Lowest level of a dodecomino with free and attractive walls

A · · · ·
B C D E F
G H I J ·
K · L · ·

In the union of these 12 unit squares, a particle has the energy ∫|∇ψ|² + ∮αψ², so that ∂ψ/∂n + αψ = 0 on the boundary. Here α = −0.5 along the right of L and the bottom of J; and α = 0 (free, or Neumann) on every other wall. Bound the lowest eigenvalue λ, in the continuum. How does λ respond to a change of one wall?

Bounds are rounded outwards (lower ones down, upper ones up). Gaps come from the printed bounds.

A constant ψ gives λ ≤ (−0.5×2)/12 = −1/12. Along a straight run of squares, the energy per unit probability is at least the lowest level of an interval with the same length and end coefficients.

direction | runs | length | α at the ends | level ≥
along x | A, K | 1 | 0, 0 | 0
along x | BCDEF | 5 | 0, 0 | 0
along x | GHIJ | 4 | 0, 0 | 0
along x | L | 1 | −0.5, 0 | −0.5956
along y | ABGK | 4 | 0, 0 | 0
along y | CH | 2 | 0, 0 | 0
along y | DIL | 3 | 0, 0 | 0
along y | EJ | 2 | −0.5, 0 | −0.3599
along y | F | 1 | 0, 0 | 0

No square's two runs are cheaper than L's, so slicing gives λ ≥ −0.5956.

From above, try a piecewise bilinear ψ with these corner values:

 6  6  ·  ·  ·  ·
 6  6  8  9  9  9
 6  7  9 11 11  9
 6  7 11 16 17  ·
 6  6 15 19  ·  ·

Summed over A to L, ∫|∇ψ|² = (0 + 4 + 30 + 28 + 24 + 16 + 6 + 64 + 156 + 184 + 4 + 196)/6 = 356/3 and ∫ψ² = (1296 + 1408 + 2040 + 3094 + 3612 + 3256 + 1524 + 2632 + 5046 + 6898 + 1408 + 8470)/36 = 10171/9. The integral of ψ² is 1738/3 where α = −0.5. So λ ≤ −1539/10171 ≤ −0.1513.

Hersch's method gives each shared edge its own number p, and adds p∫ψ² over that edge to the energy on one side and −p∫ψ² on the other, which changes nothing in total. Each square then separates into intervals with these Robin coefficients at their ends (α at walls), and λ is at least the lowest square's level. The table gives each interval's two coefficients and its ground state, with rounded constants and coordinates measured within the square, and adds up the exact levels, each rounded down.

square | x ends: ground state | y ends: ground state | level ≥
A | (0, 0): 1 | (−0.165, 0): cosh(0.418(1−y)) | −0.1745
B | (0, −0.277): cosh(0.552x) | (−0.025, 0.165): cos(0.360y + 0.069) | −0.3046 + 0.1297 = −0.1749
C | (0.277, −0.23): sinh(0.128x + 0.50) | (−0.15, 0): cosh(0.397(1−y)) | −0.0165 − 0.1579 = −0.1744
D | (0.23, −0.103): cos(0.315x − 0.63) | (−0.251, 0): cosh(0.523(1−y)) | 0.0990 − 0.2735 = −0.1745
E | (0.103, 0.165): cos(0.511x − 0.20) | (−0.382, 0): cosh(0.660(1−y)) | 0.2612 − 0.4360 = −0.1748
F | (−0.165, 0): cosh(0.418(1−x)) | (0, 0): 1 | −0.1745
G | (0, −0.32): cosh(0.598x) | (0.165, 0.025): cos(0.427y − 0.37) | −0.3573 + 0.1824 = −0.1749
H | (0.32, −0.471): cosh(0.563x + 0.64) | (0, 0.15): cos(0.378y) | −0.3174 + 0.1427 = −0.1747
I | (0.471, −0.154): cos(0.470x − 0.79) | (−0.492, 0.251): cosh(0.629(1−y) + 0.42) | 0.2207 − 0.3955 = −0.1748
J | (0.154, 0): cos(0.383(1−x)) | (−0.5, 0.382): cosh(0.567(1−y) + 0.82) | 0.1464 − 0.3214 = −0.1750
K | (0, 0): 1 | (0, −0.165): cosh(0.418y) | −0.1745
L | (0, −0.5): cosh(0.772x) | (0, 0.492): cos(0.649y) | −0.5956 + 0.4209 = −0.1747

Hence λ ≥ −0.1750, set by J. Subdividing tightens this. Each row below uses the optimal p on its grid for the lower bound, and Rayleigh–Ritz with piecewise biquadratic functions for the upper one. Graded parts grow as 1:3:5:… from both ends.

parts per side | numbers p | functions | lower | upper | gap/(−upper) | time
1 | 14 | 69 | −0.1747 | −0.1693 | 3.2% | 9 ms
2 equal | 76 | 233 | −0.1729 | −0.1701 | 1.6% | 20 ms
4 graded | 344 | 849 | −0.17129 | −0.17055 | 0.43% | 40 ms
8 graded | 1456 | 3233 | −0.17082 | −0.17062 | 0.12% | 0.1 s
16 graded | 5984 | 12609 | −0.170687 | −0.170636 | 0.030% | 0.7 s

With a single wall changed, the same two methods give these enclosures of λ, for seven of the 14 walls.

wall | α | lower | upper
bottom of J | −0.5 → 0 | −0.08434 | −0.08416
right of L | −0.5 → 0 | −0.07134 | −0.07123
right of A | 0 → ∞ | −0.1456 | −0.1441
left of ABGK | 0 → ∞ | −0.1236 | −0.1234
bottom of F | 0 → ∞ | −0.0840 | −0.0791
right of F | 0 → ∞ | −0.1234 | −0.1231
top of A | 0 → ∞ | −0.1565 | −0.1562